Gap of the spin-1 XXZ ferromagnet with kinks

An infinite spin-1 chain has H = Σhᵢ, with h = 1 − SᶻSᶻ′ − (8/17)(SˣSˣ′ + SʸSʸ′) + (15/17)(Sᶻ − Sᶻ′), where the prime marks the right site. Bound Δ, the infimum of the positive spectrum above the two polarized states and the kinks from down on the left to up on the right.

All bounds are rounded outwards (lower ones down, upper ones up). The percentage width comes from the printed bounds, as does the percentage after “at least”, which is rounded down.

Count Sᶻ + 1 particles on each site. A diagonal similarity turns −H into a Markov generator. A particle hops from a site with a to a neighbour with b at rate u(a)v(b) times 16/17 to the right and 1/17 to the left, where u(1…2) = 1, 2 and v(0…1) = 2, 1. By occupations, minus the generator has these nonzero blocks on one bond:
01 10 (and 1 more with this spectrum): [[2,−2], [−32,32]]/17, eigenvalues 0, 2
02 11 20: [[4,−4,0], [−16,17,−1], [0,−64,64]]/17, characteristic polynomial x(289x² − 1445x + 1284), eigenvalues 0, (85 − √2089)/34, (85 + √2089)/34
The largest eigenvalue of any block is at most 39/10. The slowest blocks on two bonds are
001 010 100 (and 1 more with this spectrum): [[2,−2,0], [−32,34,−2], [0,−32,32]]/17, eigenvalues 0, 26/17, 42/17
002 011 020 101 110 200 (and 1 more with this spectrum): [[4,−4,0,0,0,0], [−16,19,−1,−2,0,0], [0,−64,68,0,−4,0], [0,−32,0,34,−2,0], [0,0,−16,−32,49,−1], [0,0,0,0,−64,64]]/17, eigenvalues 0, 1.03, 2, 2.77, 3.87, …
012 021 102 111 120 201 210: [[4,−2,−2,0,0,0,0], [−32,36,0,−4,0,0,0], [−32,0,36,−4,0,0,0], [0,−16,−16,34,−1,−1,0], [0,0,0,−64,66,0,−2], [0,0,0,−64,0,66,−2], [0,0,0,0,−32,−32,64]]/17, eigenvalues 0, 1.40, 36/17, 2.67, 3.33, …

Upper bounds. A lone particle or hole has the band w(1 − (8/17)cos k), with w = 2, so Δ ≤ 18/17. A kink's sector has exactly one zero mode, so by min–max the second level of any truncation is at least Δ. The configurations …0022…, …001122…, …0010122…, …002022…, …0012122… give [[4,−4,0,0,0], [−16,21,−2,−1,−2], [0,−32,38,0,0], [0,−64,0,72,0], [0,−32,0,0,38]]/17, whose lowest level is about 0.00832 and whose second is at most 1.0584. A droplet, a few particles in the empty chain or holes in the full one, has no zero mode, so its first level counts. It is taken up to translation, at k = 0. Keeping more and more configurations, and leaving out sectors that repeat a last bound:
sector of | configurations kept | Δ ≤ | seconds, including any abandoned larger truncations
…0022… | 5, 19, 147 | 1.0584, 0.902, 0.88019 | 0.4
…00122… | 6, 22, 164 | 1.57, 1.15, 1.07 | 0.4
…00200… | 3, 5, 9, 15, 31 | 2.08, 1.97, 1.95, 1.95, 1.95 | 0.03
…002100… | 8, 19, 53, 134, 526 | 2.70, 2.63, 2.62, 2.62, 2.62 | 1

Lower bounds. Let εₘ be the least nonzero level of m consecutive terms with open ends. Terms more than 1 apart commute, so their products are ≥ 0, and ‖h‖ ≤ 3.9. Squaring the block and adding its translates, as Knabe did, then gives Δ ≥ (mεₘ − 3.9)/(m − 1). Gosset and Mozgunov's weights j(m + 1 − j) on the terms give (28/27)(ε₆ − 117/280) at m = 6. More flexibly, a semidefinite program makes Σᵢⱼhᵢhⱼ/(m − |i − j|) − γΣhᵢ/m + Y⊗1 − 1⊗Y ≥ 0 on the block, where Y acts on the excited states of m − 1 terms, within each class of strings that they connect. Over all translates Y cancels and only distant products are missing, so H² ≥ γH and Δ ≥ γ.
m | largest matrix | εₘ ≥ | particles in it | Knabe | Gosset–Mozgunov | unknowns in Y | γ | seconds
2 | 7 | 1.030 | 2 | none | none | 5 | 0.866 | 0.02
3 | 19 | 0.9343 | 4 | none | none | 57 | 0.8743 | 0.04
4 | 51 | 0.9127 | 4 | none | 0.157 | 513 | 0.87955 | 0.2
5 | 141 | 0.8936 | 6 | 0.142 | 0.368 | 4355 | 0.87979 | 22
6 | 393 | 0.8886 | 6 | 0.286 | 0.488 | – | not run | 0.5

What mattered at m = 4. Each version of that inequality is limited by a worst block state (uncertified), whose products at distance 0, 1, … add up to about the best γ, in units of its energy. With Y = 0 it has 7, 43, 43, 7% of its energy on successive terms (averaged over degenerate states), whereas Y forces equal shares.
version | % of its energy in the leading parts of h, by particles n on the bond | products by distance | γ
Y = 0 | n = 2: 68, n = 1: 16, n = 3: 16 | 1.433, −0.680, 0.001, ≈0 | 0.754
no products beyond distance 1 | n = 2: 68, n = 1: 16, n = 3: 16 | 1.430, −0.555 | 0.8756
full | n = 2: 68, n = 1: 16, n = 3: 16 | 1.432, −0.554, 0.001, ≈0 | 0.87955

So 0.87979 ≤ Δ ≤ 0.88019, a width of 0.045% of the upper bound. The sector of …0022… therefore has a level at least 16% below the lone particle's and hole's bands.